Going beyond T2′ by ruling out fractions of an electron: SCl⁺ at 3.75 Å (triplet), in 6-31G*

SCl⁺, with its nuclei 3.75 Å apart along z. We keep 12 electrons in 26 localized ROHF/6-31G* orbitals of the triplet, and freeze 20 core electrons. They are 5 filled, 2 half filled, 1 empty valence and 18 outer.

H is the Hamiltonian in these orbitals, defined by its integrals rounded to doubles, and E₀ is its lowest triplet energy, in this finite basis and not the continuum. Energies are in millihartree, measured from the Hartree–Fock energy, rounded to −856.43709 hartree. Hartree–Fock means the solution that our iterations reach, which need not be the lowest. Bounds are proved, rounding errors included, and other numbers are only computed. The bounds are rounded outwards, and the windows between them come from the printed numbers, as do percentages. A solve can stop short of its optimum, usually by under 0.1 millihartree, so two solves of the same program can differ slightly.

A lower bound L comes from a semidefinite program that writes H − L as a sum of squares, plus terms that vanish at this electron number and spin. The P, Q and G conditions supply the squares O†O in which O is a sum of terms a_p a_q (P), of terms a†_p a†_q (Q), or of terms a†_p a_q and a constant (G). The T2′ condition supplies (C + u)†(C + u) + (C + v)(C + v)†, whose three-body parts cancel. Here C is a sum of cubic terms a†_p a_q a_r, and u and v are sums of single annihilators. We take the state with S_z = S, and use the terms of T2′ that change S_z by ½. The dual program minimizes the energy over one- and two-electron density matrices that give the vanishing terms a zero mean and no allowed square a negative one. No real state need have these relaxed density matrices.

An upper bound comes from a trial state, for which we try two or more choices of orbitals and starting point, suggested by a rough solve with T2′, and keep the most promising. Apart from the bound, we compute the state's second-order perturbation correction, from a random sample of its terms if there are too many to sum. After the rough solve, each solve starts near the trial state's density matrices or from an earlier solution, so a relaxed value that hardly affects the lower bound can stay too close to the trial state's.

A selected-CI trial state of about 1 million determinants in atom-centred orbitals gives E₀ ≤ −356.6, and second-order perturbation theory would lower its energy by 0.27. P, Q and G give E₀ ≥ −467.9, so the window between the bounds is 111.3 wide. Adding T2′ gives E₀ ≥ −380.9, a window of 24.3. The rest of T2′, and the T1 condition, whose C is a sum of terms a_p a_q a_r, would together add 3.2.

To see what the relaxed density matrices of T2′ still get wrong, we recombine the orbitals into orthonormal ones that each lie on one atom. An arrow gives the neighbour that a hybrid points to. Outer orbitals lie beyond the valence shells.
number | orbital | occupation in the trial state | relaxed
1 | s(S) | 1.96 | 1.95
2 | p(S→Cl) | 1.00 | 1.09
3 | p(Cl→S) | 1.95 | 1.68
4 | s(Cl) | 1.97 | 1.97
5 | px(Cl) | 1.96 | 1.47
6 | py(Cl) | 1.00 | 1.49
7 | px(S) | 0.99 | 1.08
8 | py(S) | 0.99 | 1.08
9–17 | outer(S) | 0.08 | 0.08
18–26 | outer(Cl) | 0.10 | 0.10

The number N_A of electrons in any set A of these orbitals has integer eigenvalues, so (N_A − k)(N_A − k − 1) ≥ 0 for every integer k. If N_A has the mean k + f, with 0 ≤ f < 1, this says that its variance is at least f(1 − f). That is a condition on the two-electron density matrix, but P, Q, G and T2′ don't always imply it. Where it fails, we let X be the sum of the most violated of these operators, and bound H − μX, which lies below H for μ ≥ 0. The bound is concave in μ, and its slope is minus the relaxed mean of X. So the first slope limits the gain, and the best μ is where that mean changes sign. We round the largest possible gains up.

Each of up to four rounds tests one or more sets that hold all the orbitals of an atom or a fragment. Later rounds skip those that were far from violated, but always keep the tightest. Each round also runs a local search over all sets from 300 random starts, but we list and use the set that this finds only if it is violated by at least 0.01, and by 15% more than the others. We start at the μ whose largest possible gain is about 45% of the distance from the bound to the trial energy with its second-order correction, and choose up to five more from the results so far and the distance that is left.

Round 1.
set | mean and variance in the trial state | relaxed | relaxed variance − f(1 − f)
A1 = {1, 2, 7–17}, on S | 5.014, 0.019 | 5.281, 0.011 | 0.011 − 0.281·0.719 = −0.191
Take X = (N_A1 − 5)(N_A1 − 6), whose relaxed mean is −0.191.
μ | largest possible gain | E₀ ≥ | gain | relaxed mean of N_A1 | of X
56 | 10.7 | −371.1 | 9.8 | 5.20 | −0.147
110 | 21.1 | −365.7 | 15.2 | 5.07 | −0.043
160 | 30.6 | −365.2 | 15.7 | 5.02 | 0.012
130 | 24.9 | −365.1 | 15.8 | 5.04 | −0.010
We keep μ = 130, which leaves a window of 8.5.

Round 2, keeping what we have subtracted so far.
set | mean and variance in the trial state | relaxed | relaxed variance − f(1 − f)
A1 | 5.014, 0.019 | 5.041, 0.029 | 0.029 − 0.041·0.959 = −0.010
Too little violation is left in these sets to be worth another round.

So the best try gives −365.1 ≤ E₀ ≤ −356.6, and these inequalities have closed 65% of the window that T2′ left.